Free energy of a lattice gas with plaquette interactions

Each site of the infinite square lattice is empty (0) or occupied (1). Every 2×2 block has Boltzmann weight 1 with no particle, one particle, just a diagonal pair or four particles; 2 with three particles; and is otherwise forbidden. Bound κ = lim Z^(1/N), where Z sums these weights on a rectangle of N sites with free boundaries. The free energy per site is −kT ln κ.

Bounds are rounded outwards (lower ones down, upper ones up), and the gaps between them come from the printed numbers.

Let λₙ and μₙ be the growth factors of Z per row on an open strip and on a cylinder, with rows of n sites. Building Z column by column instead uses a matrix S that is symmetric, because the weights are mirror symmetric. Rayleigh's principle for S, with half of a strip as trial vector, gives κ^(n−m) ≥ λₙ/λₘ for odd m < n, and tr Sⁿ gives κⁿ ≤ μₙ for even n (Calkin–Wilf).

Each growth factor is the top eigenvalue of a transfer matrix T. Rows equivalent under spatial symmetry form one class. Entry (i, j) sums the weights of all rows of class j that can follow one of class i. Rows that are forbidden, or that nothing can follow, are left out.

Strip of 1, on 0, 1: T = [1 1; 1 1], so λ₁ = 2.
Strip of 2, on 00, 01, 11: T = [1 2 0; 1 1 2; 0 4 1] has the characteristic factor x² − 2x − 9, so λ₂ = 1 + √10 ≈ 4.1623.
Cylinder of 2, joined both ways round, on 00, 01, 11: T = [1 2 0; 1 1 4; 0 8 1] has the characteristic factor x² − 2x − 33, so μ₂ = 1 + √34 ≈ 6.8310.
Strip of 3, on 000, 001, 010, 011, 101, 111: T = [1 2 1 0 1 0; 1 1 1 2 0 0; 1 2 0 0 1 4; 0 2 0 4 2 2; 1 0 1 4 0 4; 0 0 4 4 4 1] maps (11, 13, 28, 36, 39, 48) to (104, 124, 268, 344, 375, 460), so 104/11 ≤ λ₃ ≤ 375/39. Numerically, λ₃ ≈ 9.5752.
Cylinder of 3, on 000, 001, 011, 111: T = [1 3 0 0; 1 2 0 0; 0 0 8 4; 0 0 12 1] has the characteristic factor x² − 9x − 40, so μ₃ = (9 + √241)/2 ≈ 12.262.
Strip of 4, on 0000, 0001, 0010, 0011, 0101, 0110, 0111, 1001, 1011, 1111: T = [1 2 2 0 2 0 0 1 0 0; 1 1 2 2 1 0 0 0 2 0; 1 2 1 0 1 0 4 1 0 0; 0 2 0 0 2 4 2 2 0 0; 1 1 1 2 1 0 4 0 2 8; 0 0 0 8 0 0 0 0 8 4; 0 0 4 2 4 0 4 0 10 2; 1 0 2 4 0 0 0 0 0 0; 0 2 0 0 2 4 10 0 4 4; 0 0 0 0 16 4 4 0 8 1] maps (25, 40, 51, 64, 170, 149, 202, 17, 221, 272) to (564, 907, 1151, 1454, 3840, 3368, 4574, 383, 5008, 6164), so 383/17 ≤ λ₄ ≤ 1454/64. Numerically, λ₄ ≈ 22.641.
Cylinder of 4, on 0000, 0001, 0011, 0101, 0111, 1111: T = [1 4 0 2 0 0; 1 3 0 1 4 0; 0 0 8 0 0 0; 1 2 0 1 8 16; 0 4 0 4 24 4; 0 0 0 32 16 1] has the characteristic factor x⁵ − 30x⁴ − 476x³ + 12658x² − 34401x − 20504, so μ₄ ≈ 33.930.
Cylinder of 6, on 000000, 000001, 000011, 000101, 000111, 001001, 001011, 001111, 010101, 010111, 011011, 011111, 111111: T = [1 6 0 6 0 3 0 0 2 0 0 0 0; 1 5 0 4 4 2 0 0 1 4 0 0 0; 0 0 8 0 0 0 16 4 0 0 0 0 0; 1 4 0 3 8 1 0 0 1 8 0 16 0; 0 4 0 8 8 4 0 0 4 8 16 4 0; 1 4 0 2 8 2 0 0 0 0 0 0 0; 0 0 8 0 0 0 12 20 0 0 0 0 0; 0 0 4 0 0 0 40 8 0 0 0 0 0; 1 3 0 3 12 0 0 0 1 12 0 48 64; 0 4 0 8 8 0 0 0 4 24 16 100 16; 0 0 0 0 32 0 0 0 0 32 32 64 16; 0 0 0 16 4 0 0 0 16 100 32 56 4; 0 0 0 0 0 0 0 0 128 96 48 24 1], so μ₆ ≈ 186.24.

Each eigenvalue lies between a Rayleigh quotient and the largest ratio (Tv)ᵢ/vᵢ of a positive vector (Collatz–Wielandt), and what follows uses those enclosures unrounded, or the exact values. The table skips some odd n, takes the best m, and gives the least gap so far in ln κ over the estimated entropy, Δ ≈ 0.36 per site.
n | m | κ ≥ | κ ≤ | gap/Δ | time
2 | 1 | 2.0811 | 2.6137 | 63% | <0.01 s
3 | 1 | 2.1880 | – | 49% | <0.01 s
4 | 3 | 2.3645 | 2.4135 | 5.7% | <0.01 s
5 | 3 | 2.3728 | – | 4.7% | <0.01 s
6 | 5 | 2.3834 | 2.3898 | 0.74% | <0.01 s
8 | 7 | 2.3844 | 2.3857 | 0.15% | <0.01 s
10 | 9 | 2.38460 | 2.38488 | 0.033% | 0.01 s
12 | 9 | 2.384632 | 2.384697 | 0.0076% | 0.04 s
14 | 11 | 2.384639 | 2.384656 | 0.0020% | 0.2 s
15 | 13 | 2.3846408 | – | 0.0018% | 0.2 s
16 | 13 | 2.3846408 | 2.3846451 | 0.00050% | 1 s

Parity matters here: λ₉/λ₈ = 2.384690 exceeds κ and μ₃^(1/3) = 2.306 is below κ.

Altogether 0.8690485 ≤ ln κ ≤ 0.8690504. With all weights raised to the powers 1 ∓ 0.005, μ₁₆ gives κ ≤ 2.3786125 and κ ≤ 2.3906997. As ln κ is convex in that power, chords to κ ≥ 2.3846408 bound its slope, the mean log weight per site: 0.5062 ≤ ⟨ln w⟩ ≤ 0.5076. So the entropy has 0.3614 ≤ ln κ − ⟨ln w⟩ ≤ 0.3629.